From D towards DQG, one inequality at a time: SiF₂, (10e, 8o)

The model geometry is C2v, with these bond lengths in Å: each Si–F 1.63. Angle: F1–Si–F2 100°. H is the Coulomb Hamiltonian of 10 electrons in the 8 natural orbitals of a ¹A₁ CASSCF/cc-pVTZ solution, with 11 inner orbitals (6 a₁, 1 b₁, 4 b₂) kept full. This finite model is defined by its integrals in double precision, and its lower bounds say nothing about the continuum.

Orbitals (C2v labels; main atomic weights; outer means beyond the valence shells):
1 (a₂): nonbonding π; F 2p 99%
2 (b₁): π(Si–F); F 2p 90%, Si 3p 9%
3 (a₁): σ(Si–F); F 2p 73%, Si 3s 14%
4 (b₂): σ(Si–F); F 2p 81%, Si 3p 10%
5 (a₁): on Si; Si 3s 67%, Si 3p 26%
6 (b₁): Si 3pπ
7 (a₁): σ*(Si–F); Si 3p 38%, Si 3s 13%, non-valence 33%
8 (b₂): partly outer

The determinant Φ with occupations |22222000⟩ lies at −487.9942 hartree. E is H's lowest singlet eigenvalue, in millihartree (mEh) from there, and −E will be called the correlation energy. Starting from the D lower bound, how much does each short violated inequality of type Q or G buy?

Energy bounds are rounded outwards (lower ones down, upper ones up). The gaps and percentages that follow come from the printed numbers.

⟨H⟩ is linear in the one- and two-electron density matrices (the moments), so its minimum under conditions that every state obeys is a lower bound, here certified in interval arithmetic. The minimizing moments are called the optimum. With annihilators a, occupations n = a†a and their total N, ⟨B†B⟩ ≥ 0 for any linear combination B of monomials aa (D), a†a† (Q) or a†a (G). The moments are spin-invariant, and obey the sum rules ⟨X(N − 10)⟩ = ⟨XS_z⟩ = 0 for X = 1 or a†a.

Full CI (318 ¹A₁ functions) gives a state Ψ with the leading weights |22222000⟩ 0.951, |22220200⟩ 0.030, |22112011⟩ 0.0049, |22202020⟩ 0.0019, |12212110⟩ 0.0016, |22022020⟩ 0.0015 and occupations 1.996, 1.996, 1.987, 1.985, 1.935, 0.070, 0.017, 0.013. Ψ proves E ≤ −65.42 and is numerically exact, so a lower bound's gap to that is its own slack. D gives E ≥ −13670.8, a gap of 20797% of the correlation energy, and DQG gives E ≥ −67.83 (3.7%, in 0.1 s). Each step below finds a few monomials that expose a violation in the last optimum, imposes the condition on all their combinations (a small block of its matrix), and minimizes again. Progress is given as a share of the way from D to DQG. Moments are uncertified, and those of the D optimum include the occupations 0.000, 0.000, 4.120, 4.501, 0.187, 0.000, 0.693, 0.498.

Step 1. The optimum violates G on orbitals 3, 4 [σ(Si–F)]. Take B₁ = a†₃↑a₄↓ and B₂ = a†₄↑a₃↓.
rounded mean of | Ψ | D
B₁†B₁ = (1−n₃↑)n₄↓ = n₄↓ − n₃↑n₄↓ | 0.004 | −1.455
B₂†B₂ = n₃↓(1−n₄↑) = n₃↓ − n₃↓n₄↑ | 0.005 | −1.646
B₁†B₂ = a†₄↓a₃↑a†₄↑a₃↓ = −a†₄↑a†₄↓a₃↓a₃↑ | −0.003 | 5.559
The last column's −1.646 for B₂ is already impossible, and the cross term makes it worse. For B = B₁ − B₂, ⟨B†B⟩ = −1.455 − 1.646 − 2×5.559 = −14.219, against 0.015 in Ψ. Then E ≥ −11901.3, up by 1769.5, and 13% of the way.

Step 2. The optimum violates G on orbitals 1 [nonbonding π] and 4 [σ(Si–F)]. For B = a†₄↑a₁↑, B†B = n₁↑(1−n₄↑) = n₁↑ − n₁↑n₄↑ has the mean 0.007 in Ψ, but −2.776 in that optimum. Then E ≥ −11870.1, up by 31.2, and 13% of the way.

Step 3. The optimum violates G on orbitals 2 [π(Si–F)] and 4 [σ(Si–F)]. For B = a†₄↑a₂↓, B†B = n₂↓(1−n₄↑) = n₂↓ − n₂↓n₄↑ has the mean 0.007 in Ψ, but −2.995 in that optimum. Then E ≥ −11787.5, up by 82.6, and 14% of the way.

Step 4. The optimum violates G on orbitals 1 [nonbonding π], 2 [π(Si–F)] and 3, 4 [σ(Si–F)]. Take B₁ = a†₄↑a₂↓ and B₂ = a†₃↑a₁↓.
rounded mean of | Ψ | after step 3
B₁†B₁ = n₂↓(1−n₄↑) = n₂↓ − n₂↓n₄↑ | 0.007 | 0.000
B₂†B₂ = n₁↓(1−n₃↑) = n₁↓ − n₁↓n₃↑ | 0.006 | −0.007
B₁†B₂ = a†₂↓a₄↑a†₃↑a₁↓ = −a†₂↓a†₃↑a₄↑a₁↓ | 0.000 | 3.256
The last column's −0.007 for B₂ is already impossible, and the cross term makes it worse. For B = B₁ − B₂, ⟨B†B⟩ = 0.000 − 0.007 − 2×3.256 = −6.519, against 0.013 in Ψ. Then E ≥ −10434.8, up by 1352.7, and 24% of the way.

Step 5. The optimum violates G on orbitals 1 [nonbonding π] and 2 [π(Si–F)]. Take B₁ = a†₂↑a₁↓ and B₂ = a†₁↑a₂↓.
rounded mean of | Ψ | after step 4
B₁†B₁ = n₁↓(1−n₂↑) = n₁↓ − n₁↓n₂↑ | 0.002 | −0.638
B₂†B₂ = (1−n₁↑)n₂↓ = n₂↓ − n₁↑n₂↓ | 0.002 | −0.735
B₁†B₂ = a†₁↓a₂↑a†₁↑a₂↓ = −a†₁↑a†₁↓a₂↓a₂↑ | 0.000 | 3.933
The last column's −0.735 for B₂ is already impossible, and the cross term makes it worse. For B = B₁ − B₂, ⟨B†B⟩ = −0.638 − 0.735 − 2×3.933 = −9.239, against 0.004 in Ψ. Then E ≥ −9664.9, up by 769.9, and 29% of the way.

Step 6. The optimum violates G on orbitals 3, 4 [σ(Si–F)], 7 [σ*(Si–F)] and 8 [partly outer]. Take B₁ = a†₈↑a₇↑ and B₂ = a†₄↑a₃↑.
rounded mean of | Ψ | after step 5
B₁†B₁ = n₇↑(1−n₈↑) = n₇↑ − n₇↑n₈↑ | 0.009 | 0.513
B₂†B₂ = n₃↑(1−n₄↑) = n₃↑ − n₃↑n₄↑ | 0.008 | −0.804
B₁†B₂ = a†₇↑a₈↑a†₄↑a₃↑ = a†₄↑a†₇↑a₈↑a₃↑ | 0.003 | 2.704
The last column's −0.804 for B₂ is already impossible, and the cross term makes it worse. For B = B₁ − B₂, ⟨B†B⟩ = 0.513 − 0.804 − 2×2.704 = −5.699, against 0.011 in Ψ. Then E ≥ −8963.0, up by 701.9, and 35% of the way.

Step 7. The optimum violates G on orbitals 1 [nonbonding π], 2 [π(Si–F)], 4 [σ(Si–F)] and 7 [σ*(Si–F)]. Take B₁ = a†₁↑a₇↑ and B₂ = a†₂↑a₄↑.
rounded mean of | Ψ | after step 6
B₁†B₁ = (1−n₁↑)n₇↑ = n₇↑ − n₁↑n₇↑ | 0.000 | −0.158
B₂†B₂ = (1−n₂↑)n₄↑ = n₄↑ − n₂↑n₄↑ | 0.002 | −0.240
B₁†B₂ = a†₇↑a₁↑a†₂↑a₄↑ = −a†₂↑a†₇↑a₄↑a₁↑ | 0.000 | 0.917
The last column's −0.240 for B₂ is already impossible, and the cross term makes it worse. For B = B₁ − B₂, ⟨B†B⟩ = −0.158 − 0.240 − 2×0.917 = −2.232, against 0.002 in Ψ. Then E ≥ −8658.3, up by 304.7, and 37% of the way.

Step 8. The optimum violates G on orbitals 3 [σ(Si–F)], 5 [on Si] and 7 [σ*(Si–F)]. Take B₁ = a†₅↑a₃↓ and B₂ = a†₇↑a₃↓.
rounded mean of | Ψ | after step 7
B₁†B₁ = n₃↓(1−n₅↑) = n₃↓ − n₃↓n₅↑ | 0.032 | −0.039
B₂†B₂ = n₃↓(1−n₇↑) = n₃↓ − n₃↓n₇↑ | 0.988 | −0.257
B₁†B₂ = −n₃↓a†₇↑a₅↑ | 0.000 | −1.092
The last column's −0.257 for B₂ is already impossible, and the cross term makes it worse. For B = B₁ + B₂, ⟨B†B⟩ = −0.039 − 0.257 − 2×1.092 = −2.480, against 1.020 in Ψ. Then E ≥ −8505.7, up by 152.6, and 38% of the way.

Step 9. The optimum violates G on orbitals 1 [nonbonding π] and 4 [σ(Si–F)]. For B = a†₄↑a₁↓, B†B = n₁↓(1−n₄↑) = n₁↓ − n₁↓n₄↑ has the mean 0.007 in Ψ, but −1.619 in that optimum. Then E ≥ −8447.5, up by 58.2, and 38% of the way.

Step 10. The optimum violates G on orbitals 1 [nonbonding π], 2 [π(Si–F)] and 3, 4 [σ(Si–F)]. Take B₁ = a†₄↑a₁↑ and B₂ = a†₃↑a₂↑.
rounded mean of | Ψ | after step 9
B₁†B₁ = n₁↑(1−n₄↑) = n₁↑ − n₁↑n₄↑ | 0.007 | 0.000
B₂†B₂ = n₂↑(1−n₃↑) = n₂↑ − n₂↑n₃↑ | 0.006 | −0.212
B₁†B₂ = a†₁↑a₄↑a†₃↑a₂↑ = −a†₁↑a†₃↑a₄↑a₂↑ | 0.000 | 1.196
The last column's −0.212 for B₂ is already impossible, and the cross term makes it worse. For B = B₁ − B₂, ⟨B†B⟩ = 0.000 − 0.212 − 2×1.196 = −2.604, against 0.013 in Ψ. Then E ≥ −8274.0, up by 173.5, and 40% of the way.

Some later steps, taken in the same way:
step | type | the block's lowest eigenvalue | E ≥ | of the way | gap over −E
15 | G | −0.91 | −7568.2 | 45% | 11469%
20 | G | −0.66 | −7154.1 | 48% | 10836%
30 | G | −0.50 | −5957.2 | 57% | 9006%
40 | G | −0.53 | −5612.6 | 59% | 8479%

At step 10, withdrawing the block of step 1, 2, 3, 4, 5, 6, 7, 8, 9 or 10 would cost 473.3, under 0.1, under 0.1, 1062.9, 1931.2, 1090.5, 418.0, 29.3, 30.2 or 173.5 mEh. After step 40, the whole matrices still have an eigenvalue of −1.3 in Q and −6.3 in G.